Five strictly correlated electrons in a row of three Gaussian dots

On a continuous line, the density ρ is a sum of normalized peaks, with weights 1 for exp(−0.25x²), 3 for exp(−0.5(x − 2)²) and 1 for exp(−0.25(x − 5)²). Pairs at distance d repel with w = exp(−d/2). V is the least mean repulsion of any plan, a joint distribution of the five positions with density ρ.

Bounds on the repulsion are rounded outwards (lower ones down, upper ones up), but the terms of a sum to the nearest. Gaps come from the printed numbers.

Let N(x) be the mean number to the left of x. For falling, convex w, Seidl's plan is optimal (Colombo, De Pascale and Di Marino): draw t uniformly from (0, 1), and put the electrons where N(x) = t, t + 1, t + 2, t + 3 and t + 4. It keeps the count in every interval as steady as whole numbers allow. Here the electrons' territories meet at x = 0.72, 1.67, 2.44 and 3.62.

To bound its energy, cut t into K equal slices. Since w is convex, a pair's mean repulsion in a slice is at least w at its mean distance (Jensen), and at most the chord of w there, drawn across all distances that the positions' ranges allow (w at the least, if they are unbounded). For K = 5, with the chords from unrounded positions:
t | ranges of the positions | mean positions | repulsion ≥ | ≤
0 to 0.2 | −∞ to −1.20, 0.72 to 0.96, 1.67 to 1.82, 2.44 to 2.61, 3.62 to 4.08 | −1.982, 0.845, 1.745, 2.522, 3.837 | 0.2433 + 0.1551 + 0.1052 + 0.0545 + 0.6376 + 0.4324 + 0.2240 + 0.6781 + 0.3513 + 0.5181 ≥ 3.399 | 3.736
0.2 to 0.4 | −1.20 to −0.44, 0.96 to 1.16, 1.82 to 1.97, 2.61 to 2.80, 4.08 to 4.68 | −0.790, 1.062, 1.896, 2.703, 4.374 | 0.3961 + 0.2611 + 0.1744 + 0.0756 + 0.6590 + 0.4402 + 0.1909 + 0.6680 + 0.2897 + 0.4337 ≥ 3.588 | 3.641
0.4 to 0.6 | −0.44 to 0.07, 1.16 to 1.34, 1.97 to 2.12, 2.80 to 3.02, 4.68 to 5.36 | −0.171, 1.253, 2.047, 2.905, 5.017 | 0.4907 + 0.3299 + 0.2148 + 0.0747 + 0.6723 + 0.4378 + 0.1523 + 0.6512 + 0.2265 + 0.3478 ≥ 3.598 | 3.642
0.6 to 0.8 | 0.07 to 0.44, 1.34 to 1.51, 2.12 to 2.28, 3.02 to 3.28, 5.36 to 6.19 | 0.263, 1.427, 2.199, 3.143, 5.754 | 0.5588 + 0.3798 + 0.2369 + 0.0642 + 0.6798 + 0.4240 + 0.1149 + 0.6238 + 0.1691 + 0.2710 ≥ 3.522 | 3.564
0.8 to 1 | 0.44 to 0.72, 1.51 to 1.67, 2.28 to 2.44, 3.28 to 3.62, 6.19 to ∞ | 0.587, 1.590, 2.356, 3.440, 6.980 | 0.6056 + 0.4129 + 0.2401 + 0.0409 + 0.6818 + 0.3965 + 0.0675 + 0.5816 + 0.0991 + 0.1703 ≥ 3.296 | 3.537

Averaging over the slices, with the last upper bound standing for V in gap/V:
K | V ≥ | V ≤ | gap/V | time
1 | 3.37 | 6.15 | 80% | 0.01 s
2 | 3.45 | 4.21 | 22% | 0.02 s
5 | 3.4806 | 3.6240 | 4.1% | 0.04 s
20 | 3.4896 | 3.5041 | 0.42% | 0.1 s
100 | 3.49078 | 3.49208 | 0.037% | 0.7 s
500 | 3.490887 | 3.491031 | 0.0041% | 3 s

The dual certificate is the Kantorovich potential u, whose slope at x is the leftward force from the other electrons when one is at x. With u(−∞) = 0, uncertified and from unrounded positions:
x | ρ | N(x) | the others | u′ | u
−3 | 0.030 | 0.017 | 0.7, 1.7, 2.5, 3.7 | 0.18 | 0.35
−2 | 0.10 | 0.079 | 0.8, 1.7, 2.5, 3.8 | 0.28 | 0.58
−1 | 0.23 | 0.244 | 1.0, 1.9, 2.6, 4.2 | 0.42 | 0.93
0 | 0.44 | 0.568 | 1.3, 2.1, 3.0, 5.3 | 0.58 | 1.43
1 | 0.95 | 1.239 | −1.0, 1.8, 2.6, 4.2 | 0.47 | 2.03
2 | 1.3 | 2.438 | −0.3, 1.2, 2.8, 4.8 | −0.04 | 2.28
3 | 0.86 | 3.586 | 0.0, 1.3, 2.1, 5.3 | −0.49 | 1.99
4 | 0.39 | 4.169 | −1.4, 0.9, 1.8, 2.6 | −0.55 | 1.45
5 | 0.30 | 4.496 | −0.2, 1.3, 2.0, 2.9 | −0.40 | 0.97
6 | 0.22 | 4.760 | 0.4, 1.5, 2.2, 3.2 | −0.28 | 0.63
7 | 0.10 | 4.921 | 0.6, 1.6, 2.4, 3.5 | −0.19 | 0.39
8 | 0.030 | 4.983 | 0.7, 1.7, 2.4, 3.6 | −0.12 | 0.24

Moving the peaks, with their shapes fixed (K = 200):
centres | V ≥ | V ≤
0, 1, 2.5 | 4.47097 | 4.47181
0, 1.5, 3.75 | 3.98239 | 3.98304
0, 3, 7.5 | 2.70185 | 2.70217
0, 4, 10 | 2.20261 | 2.20283